Casimir bounds for a Heisenberg magnet on an infinite decorated chain of three sites per cell

Site i has spin sᵢ and spin vector Sᵢ (ħ = 1). H is the sum of h over all shifts of the site numbers by multiples of 3. Enclose the ground-state energy per cell, e₀, for
  (a) h = 3S₁·S₂ + 3S₁·S₃ + 4S₁·S₄, with all spins 1/2
  (b) h = 4S₁·S₂ + 4S₁·S₃ + 3S₁·S₄, with spin 2 on site 1; 1 on sites 2 and 3
  (c) h = S₁·S₂ + S₁·S₃ + 2S₁·S₄, with spin 1/2 on site 1; 5/2 on sites 2 and 3

Bounds are rounded outwards (lower ones down, upper ones up). Percentages come from the rounded numbers as printed.

(a) Giving each term its own lowest eigenvalue, e₀ ≥ −15/2. Larger blocks can do better, and the addition of angular momenta solves some of them. Translates of a term count as the same term.

If the spins of two groups of sites add up to p ≥ q, the scalar product of their spin vectors is at least −q(p + 1). Allowing stars (a site with some of its neighbours), write h as the sum of the left sides in
  S₁·(S₂ + S₃) ≥ −(1/2)·2 = −1
  2S₄·(S₁ + S₅ + S₆ + S₇) ≥ −2·(1/2)·3 = −3
The shared terms add up: 1 + 2 = 3 for S₁·S₂, S₁·S₃; 2·2 = 4 for S₁·S₄. So e₀ ≥ −4.

For an upper bound, take the state, repeated every six sites, with
  S₁ + S₅ + S₆ (spin 3/2) and S₂ + S₃ + S₄ (spin 3/2) coupled to spin 0, with scalar product −15/4
In a group of sites at its largest spin p, Sᵢ acts as sᵢ/p times the group's spin, and an inner bond gives sᵢsⱼ. A bond between separate factors of the state gives ⟨Sᵢᶻ⟩⟨Sⱼᶻ⟩. Two cells give e₀ ≤ [3·(−5/12) + 3·(−5/12) + 4·(−5/12) + 3·(−5/12) + 3·(−5/12)]/2 = −10/3 ≤ −3.3333.

Hence −4 ≤ e₀ ≤ −3.3333, a gap of 20% of the trial energy's depth below the spectrum's mean (at 0). A ring of 12 sites gives −3.697 (uncertified).

(b) Term by term, e₀ ≥ −42.

Allowing stars, write h as the sum of the left sides in
  (5/2)S₁·(S₂ + S₃) ≥ −(5/2)·2·3 = −15
  (3/2)S₄·(S₁ + S₅ + S₆ + S₇) ≥ −(3/2)·2·7 = −21
Here 5/2 + 3/2 = 4 for S₁·S₂, S₁·S₃; (3/2)·2 = 3 for S₁·S₄. So e₀ ≥ −36.

For an upper bound, take the state, repeated every six sites, with
  S₁ᶻ = −2, S₄ᶻ = 2, S₅ᶻ = S₆ᶻ = −1, S₈ᶻ = S₉ᶻ = 1
Two cells give e₀ ≤ [4·(−2) + 4·(−2) + 3·(−2)·2 + 4·2·(−1) + 4·2·(−1) + 3·2·(−2)]/2 = −28.

Hence −36 ≤ e₀ ≤ −28, a gap of 29% of the trial energy's depth below the spectrum's mean (at 0).

(c) Term by term, e₀ ≥ −5.

Allowing stars, write h as the sum of the left sides in
  S₄·(S₁ + S₅ + S₆ + S₇) ≥ −(1/2)·7 = −7/2
Here 1·2 = 2 for S₁·S₄. So e₀ ≥ −7/2 = −3.5.

For an upper bound, take the state, repeated every six sites, with
  S₂ + S₃ (spin 5) and S₁ coupled to spin 9/2 down, with scalar product −3 and ⟨S₁ᶻ⟩ = 9/22, ⟨S₂ᶻ⟩ = ⟨S₃ᶻ⟩ = −27/11
  S₅ + S₆ (spin 5) and S₄ coupled to spin 9/2 up, with scalar product −3 and ⟨S₄ᶻ⟩ = −9/22, ⟨S₅ᶻ⟩ = ⟨S₆ᶻ⟩ = 27/11
The moments follow from a rule: if spins p and q are coupled to total spin S with Sᶻ = S, the first has the mean z component [S(S+1) + p(p+1) − q(q+1)]/(2S + 2). Two cells give e₀ ≤ [−3/2 − 3/2 + 2·(9/22)·(−9/22) − 3/2 − 3/2 + 2·(−9/22)·(9/22)]/2 = −807/242 ≤ −3.3347.

Hence −3.5 ≤ e₀ ≤ −3.3347, a gap of 5.0% of the trial energy's depth below the spectrum's mean (at 0).